Be³⁺ in a harmonic well: bounding the mean square distance from the axis from both sides by a moment bootstrap

An electron moves at distance r from a charge 4 fixed at the origin, and at distance ρ from the z axis. A harmonic trap centred on the origin has frequency 8 along z and 0 across. E is the ground-state energy. In atomic units
  H = −∇²/2 + V, with V = 32z² − 4/r.
Take it as known from a trial state that E ≤ −6.5848. The trial state's other means are not bounds, however. The task is to bound the mean square distance from the axis in the exact state, without a basis set.

The configurations are 0 ≤ ρ ≤ r, and V = −4/r + 32r² − 32ρ². The lowest state is unique and has no nodes, so it is a function of r and ρ. With Δ = ∇²,
  |∇r|² = 1, |∇ρ|² = 1, ∇r·∇ρ = ρ/r, Δr = 2/r, Δρ = 1/ρ.
The quantity to bound is the mean of O = ρ². In the trial state, which comes from a large variational calculation, this mean is about 0.1055 (computed).

Let ψ be the lowest state, ⟨X⟩ the mean of X with weight |ψ|², and g = ∇ ln ψ. For any function f, ⟨f(H − E)⟩ = 0, which after integrating by parts reads
  ⟨f|g|²/2 + f(V − E) − Δf/4⟩ = 0.
For any vector field Y, integrating by parts gives
  ⟨Y·g + div Y/2⟩ = 0,
where div(h∇v) = ∇h·∇v + hΔv. Here Y and ∇f must stay bounded near the charges, have no jumps, and grow at most like a power, so that no boundary term is left. The bootstrap keeps a few of these identities, forgets that they come from a wave function, and allows any probability distribution of the configuration and of g that satisfies them. The bound is the most extreme mean of any allowed distribution. An identity that this distribution already satisfies can't improve it alone. One that it violates may not either, if other distributions tie with it. To prove a bound, add the identities with multipliers, so that f and Y become sums, and κ multiplies the virial theorem, ⟨|g|²/2 − V′/2⟩ = 0, where V′ is the derivative of V with respect to a dilation, which multiplies each term by its degree in length. Completing the square in g gives
  ⟨f(V − E) − κV′/2 − Δf/4 + div Y/2 − |Y|²/(2(f + κ))⟩ ≤ 0, provided that f ≥ 0 and f + κ ≥ 0.
As f ≥ 0, this stays true with E raised to −6.5848. Call the function in these brackets U. Then if O + U ≥ C everywhere, ⟨O⟩ ≥ C, and if O − U ≤ C everywhere, ⟨O⟩ ≤ C. “Proved” means that this was verified rigorously for all configurations by Bernstein subdivision. Proved bounds are rounded outwards. Limits are for ε → 0⁺, and a vanishing probability can still add to a mean that is large there. The distributions are rounded, so they meet even the kept identities only to within about 3% of their terms.

Each round scans a list of 17 simple identities for single additions, taking each f with its matching Y. It also looks for groups, by adding all the identities up to some degree and, if they gain, dropping the least useful in turn. It sets aside additions that gain too little, are numerically doubtful, or would bring more than 6 new identities or 14 in all. Of the rest it keeps the one with the largest estimate of ln(old gap/new gap)/(n + 1), even if another has a better bound. Here n is the number of identities added, and the gap is to the trial state's mean of O. Any other additions shown are picked afterwards, and only if their bounds are worse and don't nearly tie. The tests on the distributions also come afterwards, and play no part in the choice.

First the lower bound. Start with (1) and (2):
  (1) f = 1: ⟨|g|²⟩/2 − 4⟨1/r⟩ + 32⟨r²⟩ − 32⟨ρ²⟩ − E = 0.
  (2) Y = ∇r: ⟨∇r·g⟩ + ⟨1/r⟩ = 0.
With f = 0.032 and Y = 0.15∇r, ⟨O⟩ ≥ 0.007 is proved.
The allowed distribution with the smallest ⟨O⟩ is about this one (computed), which no wave function has:
  probability 0.48 at r = 0.215, ρ = 0.015 (at 4° to the axis), with g = −4.69∇r
  probability 0.37 at r = 0.216, ρ = 0.115 (at 32° to the axis), with g = −4.69∇r
  probability 0.15 at r = 0.215, ρ = 0.153 (at 45° to the axis), with g = −4.69∇r

Round 1. Some of the candidate identities, tested on this distribution with E = −6.5848:
  (3) f = r: ⟨r|g|²⟩/2 − ⟨1/r⟩/2 − 4 + 32⟨r³⟩ − 32⟨rρ²⟩ − E⟨r⟩ = 0.
    Here the left side is 2.37 − 2.32 − 4.00 + 0.32 − 0.06 + 1.42 ≈ −2.27.
  (4) f = ρ²: ⟨ρ²|g|²⟩/2 − 1 − 4⟨ρ²/r⟩ + 32⟨r²ρ²⟩ − 32⟨ρ⁴⟩ − E⟨ρ²⟩ = 0.
    Here the left side is 0.09 − 1.00 − 0.16 + 0.01 − 0.005 + 0.06 ≈ −1.01.
  (5) Y = ρ²∇r: ⟨ρ²∇r·g⟩ + 2⟨ρ²/r⟩ = 0.
    Here the left side is −0.0399 + 0.0790 ≈ 0.0391.
  (6) Y = r∇r: ⟨r∇r·g⟩ + 3/2 = 0.
    Here the left side is −1.01 + 1.50 ≈ 0.49.
  (7) f = r²: ⟨r²|g|²⟩/2 − 3/2 − 4⟨r⟩ + 32⟨r⁴⟩ − 32⟨r²ρ²⟩ − E⟨r²⟩ = 0.
    Here the left side is 0.51 − 1.50 − 0.86 + 0.07 − 0.01 + 0.31 ≈ −1.48.
  (8) Y = r²∇r: ⟨r²∇r·g⟩ + 2⟨r⟩ = 0.
    Here the left side is −0.218 + 0.431 ≈ 0.213.
  (9) The virial theorem, from ⟨[H, G]⟩ = 0 for the generator G of dilations: ⟨|g|²⟩/2 − 2⟨1/r⟩ − 32⟨r²⟩ + 32⟨ρ²⟩ = 0.
    Here the left side is 11.0 − 9.3 − 1.5 + 0.3 ≈ 0.5.
Adding identities to those kept so far would give (computed):
  (4) and (5): no gain (meaning under about 1% of what is left to gain)
  (3) and (6): ⟨O⟩ ≥ 0.061
  (7) and (8): ⟨O⟩ ≥ 0.025
  (9): no gain
Keep (3) and (6). Leaving one of them out would give, for example (computed):
  (3) alone: no gain
With f = 0.0325 and Y = (0.13 + 0.12r)∇r, ⟨O⟩ ≥ 0.06 is proved.

Round 2. Some of the candidate identities:
  (10) Y = ρ∇ρ: ⟨ρ∇ρ·g⟩ + 1 = 0.
Adding identities to those kept so far would give (computed):
  (7) and (8): ⟨O⟩ ≥ 0.077
  (10): no gain
  (9): ⟨O⟩ ≥ 0.069
Keep (7) and (8). Leaving one of them out would give, for example (computed):
  (7) alone: ⟨O⟩ ≥ 0.067
With f = 0.0431 − 0.041r + 0.035r² and Y = (0.152 − 0.02r + 0.2r²)∇r, ⟨O⟩ ≥ 0.077 is proved.
The allowed distribution with the smallest ⟨O⟩ is about this one (computed), which no wave function has:
  probability 0.872 at r = 0.242, ρ = 0.242 (perpendicular to the axis), with g = −4.51∇r
  probability 0.075 at r = 0.56, ρ = 0.03 (at 3° to the axis), with g = −6.54∇r
  probability 0.053 at r = 0.7, ρ = 0.7 (perpendicular to the axis), with g = −7.48∇r
  probability 0.98ε at r = ε, ρ = 0 (at the origin, along the axis), with g = −3.53∇r

Round 3. Some of the candidate identities, tested on this distribution with E = −6.5848:
  (9) as above.
    Here the left side is 12.0 − 9.6 − 3.2 + 2.5 ≈ 1.7.
  (10) as above.
    Here the left side is −1.23 + 1.00 ≈ −0.23.
  (4) as above.
    Here the left side is 1.25 − 1.00 − 0.99 + 0.50 − 0.50 + 0.51 ≈ −0.23.
  (5) as above.
    Here the left side is −0.425 + 0.496 ≈ 0.071.
Adding identities to those kept so far would give (computed):
  (9): ⟨O⟩ ≥ 0.0853
  (10): ⟨O⟩ ≥ 0.0845
  (4) and (5): ⟨O⟩ ≥ 0.0795
Keep (9). With f = 0.04637 − 0.025r + 0.028r², Y = (0.193 + 0.05r + 0.2r²)∇r and κ = 0.01, ⟨O⟩ ≥ 0.084 is proved.
The allowed distribution with the smallest ⟨O⟩ is about this one (computed), which no wave function has:
  probability 0.739 at r = 0.268, ρ = 0.268 (perpendicular to the axis), with g = −4.27∇r
  probability 0.16 at r = 0.394, ρ = 0.009 (at 1° to the axis), with g = −4.79∇r
  probability 0.072 at r = 0.38, ρ = 0 (along the axis), with g = −4.73∇r
  probability 0.029 at r = 1.06, ρ = 1.06 (perpendicular to the axis), with g = −7.68∇r
  probability 1.1ε at r = ε, ρ = 0 (at the origin, along the axis), with g = −3.42∇r

Round 4. Some of the candidate identities, tested on this distribution with E = −6.5848:
  (10) as above.
    Here the left side is −1.08 + 1.00 ≈ −0.08.
  (11) Y = rρ∇ρ: ⟨rρ∇ρ·g⟩ + ⟨r⟩ + ⟨ρ²/r⟩/2 = 0.
    Here the left side is −0.477 + 0.319 + 0.114 ≈ −0.044.
  (12) f = r³: ⟨r³|g|²⟩/2 − 3⟨r⟩ − 4⟨r²⟩ + 32⟨r⁵⟩ − 32⟨r³ρ²⟩ − E⟨r³⟩ = 0.
    Here the left side is 1.30 − 0.96 − 0.48 + 1.34 − 1.27 + 0.41 ≈ 0.34.
  (13) Y = r³∇r: ⟨r³∇r·g⟩ + 5⟨r²⟩/2 = 0.
    Here the left side is −0.392 + 0.302 ≈ −0.090.
  (4) as above.
    Here the left side is 1.44 − 1.00 − 0.92 + 1.29 − 1.29 + 0.56 ≈ 0.08.
  (5) as above.
    Here the left side is −0.477 + 0.458 ≈ −0.019.
Adding identities to those kept so far would give (computed):
  (10) and (11): ⟨O⟩ ≥ 0.0993
  (12) and (13): ⟨O⟩ ≥ 0.0902
  (10): ⟨O⟩ ≥ 0.0866
  (11): ⟨O⟩ ≥ 0.0892
  (4) and (5): no gain
Keep (10) and (11). With f = 0.50436 + 0.2513r + 0.08r², Y = (2.2831 + 1.895r + 3.78r²)∇r + (−0.4ρ − 3.3rρ)∇ρ and κ = 0.07, ⟨O⟩ ≥ 0.0991 is proved.

Now the upper bound. Start with (1) and (2).
No bound is found with these alone, so the search first adds (4) and (5).
With f = 0.009 + 0.22ρ² and Y = (0.04 + 0.44ρ²)∇r, ⟨O⟩ ≤ 0.219 is proved.

Round 1. Some of the candidate identities:
  (14) f = rρ²: ⟨rρ²|g|²⟩/2 − ⟨r⟩ − 3⟨ρ²/r⟩/2 − 4⟨ρ²⟩ + 32⟨r³ρ²⟩ − 32⟨rρ⁴⟩ − E⟨rρ²⟩ = 0.
  (15) Y = rρ²∇r: ⟨rρ²∇r·g⟩ + 5⟨ρ²⟩/2 = 0.
Adding identities to those kept so far would give (computed):
  (3) and (6): ⟨O⟩ ≤ 0.199
  (14) and (15): ⟨O⟩ ≤ 0.178
  (9): no gain
  (10): ⟨O⟩ ≤ 0.195
Keep (14) and (15). Leaving one of them out would give, for example (computed):
  (14) alone: ⟨O⟩ ≤ 0.213
With f = 0.0075 + 0.14ρ² + 0.166rρ² and Y = (0.03 + 0.45ρ² + 0.6rρ²)∇r, ⟨O⟩ ≤ 0.18 is proved.

Round 2. Some of the candidate identities:
  (16) Y = ρ³∇ρ: ⟨ρ³∇ρ·g⟩ + 2⟨ρ²⟩ = 0.
Adding identities to those kept so far would give (computed):
  (9): ⟨O⟩ ≤ 0.175
  (11): ⟨O⟩ ≤ 0.169
  (16): ⟨O⟩ ≤ 0.124
  (10): ⟨O⟩ ≤ 0.171
Keep (16). With f = 0.0173 + 0.1ρ² + 0.084rρ² and Y = (0.07 + 0.32ρ² + 1.1rρ²)∇r − 0.8ρ³∇ρ, ⟨O⟩ ≤ 0.1249 is proved.
The allowed distribution with the largest ⟨O⟩ is about this one (computed), which no wave function has:
  probability 0.676 at r = 0.46, ρ = 0.4 (at 60° to the axis), with g = −5.12∇r + 1.3∇ρ
  probability 0.32 at r = 0.125, ρ = 0.007 (at 3° to the axis), with g = −4.05∇r + 0.000016∇ρ
  probability 0.004 at r = 2, ρ = 2 (perpendicular to the axis), with g = −9.32∇r + 5.88∇ρ

Round 3. Some of the candidate identities, tested on this distribution with E = −6.5848:
  (12) as above.
    Here the left side is 0.73 − 1.08 − 0.66 + 4.54 − 4.43 + 0.65 ≈ −0.25.
  (13) as above.
    Here the left side is −0.375 + 0.410 ≈ 0.035.
  (10) as above.
    Here the left side is −0.88 + 1.00 ≈ 0.12.
  (9) as above.
    Here the left side is 8.17 − 8.06 − 5.25 + 3.97 ≈ −1.17.
Adding identities to those kept so far would give (computed):
  (12) and (13): ⟨O⟩ ≤ 0.1172
  (10): ⟨O⟩ ≤ 0.1191
  (9): ⟨O⟩ ≤ 0.1210
Keep (12) and (13). Leaving one of them out would give, for example (computed):
  (12) alone: no gain
With f = 0.0097 + 0.111ρ² + 0.062r³ + 0.018rρ² and Y = (0.041 + 0.35ρ² + 0.7r³ + 0.4rρ²)∇r − 0.81ρ³∇ρ, ⟨O⟩ ≤ 0.1177 is proved.
The allowed distribution with the largest ⟨O⟩ is about this one (computed), which no wave function has:
  probability 0.5092 at r = 0.5, ρ = 0.452 (at 65° to the axis), with g = −5.74∇r + 1.78∇ρ
  probability 0.29 at r = 0.123, ρ = 0 (along the axis), with g = −4.31∇r
  probability 0.19 at r = 0.226, ρ = 0.202 (at 63° to the axis), with g = −4.44∇r + 0.44∇ρ
  probability 0.01 at r = 0.75, ρ = 0.22 (at 17° to the axis), with g = −8.78∇r + 0.21∇ρ
  probability 0.0008 at r = 3, ρ = 3 (perpendicular to the axis), with g = −10.4∇r + 6.9∇ρ

Round 4. Some of the candidate identities, tested on this distribution with E = −6.5848:
  (10) as above.
    Here the left side is −0.93 + 1.00 ≈ 0.07.
  (6) as above.
    Here the left side is −1.45 + 1.50 ≈ 0.05.
  (8) as above.
    Here the left side is −0.658 + 0.686 ≈ 0.028.
  (9) as above.
    Here the left side is 9.13 − 8.46 − 4.93 + 3.82 ≈ −0.44.
  (3) as above.
    Here the left side is 3.23 − 2.12 − 4.00 + 2.95 − 2.42 + 2.26 ≈ −0.10.
  (11) as above.
    Here the left side is −0.452 + 0.343 + 0.123 ≈ 0.014.
Adding identities to those kept so far would give (computed):
  (10): ⟨O⟩ ≤ 0.1155
  (9): ⟨O⟩ ≤ 0.1170
  (6): ⟨O⟩ ≤ 0.1156
  (3) and (6): ⟨O⟩ ≤ 0.1155
  (6), (8), (10) and (11): ⟨O⟩ ≤ 0.1086
Keep (6), (8), (10) and (11). Leaving one of them out would give, for example (computed):
  (6), (8) and (10) alone: ⟨O⟩ ≤ 0.1102
  (6), (10) and (11) alone: ⟨O⟩ ≤ 0.1148
With f = 0.470834 + 0.1504ρ² + 0.014r³ − 0.0127rρ² and Y = (1.8841 + 0.974r + 2.6r² − 0.866ρ² − 1.2r³ + 2.178rρ²)∇r + (−0.76ρ − 1.3rρ − 0.98ρ³)∇ρ, ⟨O⟩ ≤ 0.1087 is proved.

Together, 0.0991 ≤ ⟨O⟩ ≤ 0.1087.